Order of two Bloch levels at M in a hexagonal lattice with space group P6/m

A particle in the infinite continuum has H = −∇² + V, with

V = −0.4 C₁ − 0.2 C₂ − 0.1 C₃
C₁ = cos z
C₂ = [cos x + cos y + cos(x − y)] cos z
C₃ = cos(3x − y) + cos(2x − 3y) + cos(x + 2y)

The coordinates are the phases bᵢ·r of the cell's reciprocal basis, so ∇² = ∂x² + ∂x∂y + ∂y² + 0.5∂z², with energies in units of ħ²b₁²/2m. Reciprocal vectors G = (h, j, l) have integer entries, and |G|² = h² + hj + j² + 0.5l².

At Bloch vector k = (1/2, 0, 0), sector A is even under (x, y, z) → (x, y, −z), and odd under (−x, −y, −z). Sector B is even under (−x, −y, −z) and (x, y, −z). Bound their lowest levels, E_A and E_B, and Δ = E_B − E_A.

Bounds are rounded outwards (lower ones down, upper ones up), and each term in a sum's upper bound is rounded up. Percentages, and bounds on Δ for this V, come from the printed numbers.

Term by term, V ≥ v = −(0.4×1 + 0.2×3 + 0.1×3) = −1.3.

Sector A has symmetrized waves of kinetic energy 0.25, 0.75, 0.75, …, of which eleven are needed.

function | kinetic energy t | mean square
f₁ = sin(x/2) | 0.25 | 1/2
f₂ = sin(x/2) cos z | 0.75 | 1/4
f₃ = sin(3x/2 − y) cos z | 2.25 | 1/4
f₄ = sin(x/2 + y) cos z | 2.25 | 1/4
f₅ = sin(3x/2) cos z | 2.75 | 1/4
f₆ = sin(5x/2 − y) | 4.75 | 1/2
f₇ = sin(x/2 + 2y) | 5.25 | 1/2
f₈ = sin(3x/2 − 3y) | 6.75 | 1/2
f₉ = sin(5x/2 − 3y) | 7.75 | 1/2
f₁₀ = sin(3x/2 + 2y) | 9.25 | 1/2
f₁₁ = sin(7x/2 − y) | 9.75 | 1/2

C₁f₁ = f₂
C₂f₁ = −(1/2) f₂ + (1/2) f₃ + (1/2) f₄ + (1/2) f₅
C₃f₁ = −(1/2) f₆ − (1/2) f₇ − (1/2) f₈ + (1/2) f₉ + (1/2) f₁₀ + (1/2) f₁₁
Vf₁ = −0.3 f₂ − 0.1 f₃ − 0.1 f₄ − 0.1 f₅ + 0.05 f₆ + 0.05 f₇ + 0.05 f₈ − 0.05 f₉ − 0.05 f₁₀ − 0.05 f₁₁

So f₁ has energy θ = 0.25, and squared couplings (after normalization) w₂ = 0.3²/2 = 0.045, w₃ = 0.1²/2 = 0.005, w₄ = 0.1²/2 = 0.005, w₅ = 0.1²/2 = 0.005, w₆ = 0.05² = 0.0025, w₇ = 0.05² = 0.0025, w₈ = 0.05² = 0.0025, w₉ = 0.05² = 0.0025, w₁₀ = 0.05² = 0.0025 and w₁₁ = 0.05² = 0.0025. W = V − v is nonnegative with mean 1.3 in f₁, so Cauchy–Schwarz gives W ≥ |Wf₁⟩⟨Wf₁|/⟨f₁, Wf₁⟩ (Aronszajn). This rank-one term lifts the lowest level of −∇² + v from −1.05 to at least E, for any E between that and the next level, −0.55, at which Σ w/(t + v − E) ≤ 1.3²/(E + 1.05) − 1.3. At E = −0.58 the left side is 0.045/0.03 + 0.01/1.53 + 0.005/2.03 + 0.0025/4.03 + 0.0025/4.53 + 0.0025/6.03 + 0.0025/7.03 + 0.0025/8.53 + 0.0025/9.03 ≤ 1.500 + 0.007 + 0.003 + 0.001 + 0.001 + 0.001 + 0.001 + 0.001 + 0.001 = 1.516 and the right is at least 2.295, so E_A ≥ −0.58. V averages 0 in f₂, so f₁ + u f₂ has energy (0.25 − 0.3 u + 0.375 u²)/(1 + 0.5 u²), and u = 0.52 gives E_A ≤ 0.18.

Sector B starts at t = 0.25, 0.75, 0.75, …, of which twelve are needed.

function | t | mean square
g₁ = cos(x/2) | 0.25 | 1/2
g₂ = cos(x/2) cos z | 0.75 | 1/4
g₃ = cos(x/2 − y) cos z | 1.25 | 1/4
g₄ = cos(3x/2 − y) cos z | 2.25 | 1/4
g₅ = cos(x/2 + y) cos z | 2.25 | 1/4
g₆ = cos(3x/2) cos z | 2.75 | 1/4
g₇ = cos(5x/2 − y) | 4.75 | 1/2
g₈ = cos(x/2 + 2y) | 5.25 | 1/2
g₉ = cos(3x/2 − 3y) | 6.75 | 1/2
g₁₀ = cos(5x/2 − 3y) | 7.75 | 1/2
g₁₁ = cos(3x/2 + 2y) | 9.25 | 1/2
g₁₂ = cos(7x/2 − y) | 9.75 | 1/2

C₁g₁ = g₂
C₂g₁ = (1/2) g₂ + g₃ + (1/2) g₄ + (1/2) g₅ + (1/2) g₆
C₃g₁ = (1/2) g₇ + (1/2) g₈ + (1/2) g₉ + (1/2) g₁₀ + (1/2) g₁₁ + (1/2) g₁₂
Vg₁ = −0.5 g₂ − 0.2 g₃ − 0.1 g₄ − 0.1 g₅ − 0.1 g₆ − 0.05 g₇ − 0.05 g₈ − 0.05 g₉ − 0.05 g₁₀ − 0.05 g₁₁ − 0.05 g₁₂

Here θ = 0.25, and w₂ = 0.5²/2 = 0.125, w₃ = 0.2²/2 = 0.02, w₄ = 0.1²/2 = 0.005, w₅ = 0.1²/2 = 0.005, w₆ = 0.1²/2 = 0.005, w₇ = 0.05² = 0.0025, w₈ = 0.05² = 0.0025, w₉ = 0.05² = 0.0025, w₁₀ = 0.05² = 0.0025, w₁₁ = 0.05² = 0.0025 and w₁₂ = 0.05² = 0.0025. Now W has mean 1.3, and E = −0.61 lies between −1.05 and −0.55. The sum is 0.125/0.06 + 0.02/0.56 + 0.01/1.56 + 0.005/2.06 + 0.0025/4.06 + 0.0025/4.56 + 0.0025/6.06 + 0.0025/7.06 + 0.0025/8.56 + 0.0025/9.06 ≤ 2.084 + 0.036 + 0.007 + 0.003 + 0.001 + 0.001 + 0.001 + 0.001 + 0.001 + 0.001 = 2.136, against 1.3²/0.44 − 1.3 ≥ 2.54, so E_B ≥ −0.61. V averages 0 in g₂, so g₁ + u g₂ has energy (0.25 − 0.5 u + 0.375 u²)/(1 + 0.5 u²), and u = 0.73 gives E_B ≤ 0.07.

So far −0.79 ≤ Δ ≤ 0.65, which leaves the order open. Now let P project on a sector's n functions of least kinetic energy, listed above or not. Ritz's upper bound ignores the rest. Schur's lower bound keeps the couplings to them, but lowers V to −1.3 among them. Aronszajn's lowers W = V + 1.3 ≥ 0 to WP(PWP)⁻¹PW, and also bounds the second level, which Temple's inequality needs.

sector | n | Ritz (upper) | Schur | Aronszajn | Temple | (upper − best lower)/splitting | time
A | 1 | 0.25 | −0.61 | −0.58 | no bound | 570% | 4 ms
A | 3 | 0.18 | −0.15 | −0.09 | no bound | 185% | 5 ms
A | 10 | 0.1647 | 0.1570 | 0.1572 | 0.1153 | 5.2% | 6 ms
A | 22 | 0.1617 | 0.1594 | 0.1594 | 0.1332 | 1.6% | 8 ms
A | 50 | 0.16039 | 0.15976 | 0.15976 | 0.14909 | 0.43% | 14 ms
A | 113 | 0.1598357 | 0.1598338 | 0.1598338 | 0.1597751 | 0.0013% | 38 ms
B | 1 | 0.25 | −0.69 | −0.61 | no bound | 591% | 4 ms
B | 3 | 0.07 | −0.22 | −0.17 | −1.15 | 165% | 5 ms
B | 10 | 0.024 | 0.009 | 0.010 | −0.036 | 9.6% | 6 ms
B | 22 | 0.0166 | 0.0138 | 0.0139 | −0.0101 | 1.9% | 7 ms
B | 50 | 0.01484 | 0.01417 | 0.01418 | 0.00522 | 0.45% | 13 ms
B | 113 | 0.0142473 | 0.0142444 | 0.0142444 | 0.0141744 | 0.0020% | 37 ms

Hence −0.1455913 ≤ Δ ≤ −0.1455865, and B is lower. Among all the levels at this k (uncertified), E_A is band 2 and E_B is band 1.

First-order perturbation theory gives Δ = 0, missing the splitting. Second order gives 0.25 − 0.045/0.5 − 0.01/2 − 0.005/2.5 − 0.0025/4.5 − 0.0025/5 − 0.0025/6.5 − 0.0025/7.5 − 0.0025/9 − 0.0025/9.5 ≈ 0.1507 for A, which is provably too low, by about 6.3% of |Δ|. For B it gives 0.25 − 0.125/0.5 − 0.02/1 − 0.01/2 − 0.005/2.5 − 0.0025/4.5 − 0.0025/5 − 0.0025/6.5 − 0.0025/7.5 − 0.0025/9 − 0.0025/9.5 ≈ −0.0293, which is provably too low, by about 30% of |Δ|.

By Hellmann–Feynman, ⟨C⟩ is a level's slope in that term's amplitude. Every term has mean 0 in f₁ and g₁. The means in the converged states are uncertified, and the last column is proved.

term | mean in state A | in state B | Δ without the term
C₁ | 0.48 | 0.64 | [−0.0222, −0.0221]
C₂ | −0.15 | 0.75 | [−0.000001, 0.000001]
C₃ | 0.04 | 0.06 | [−0.145, −0.144]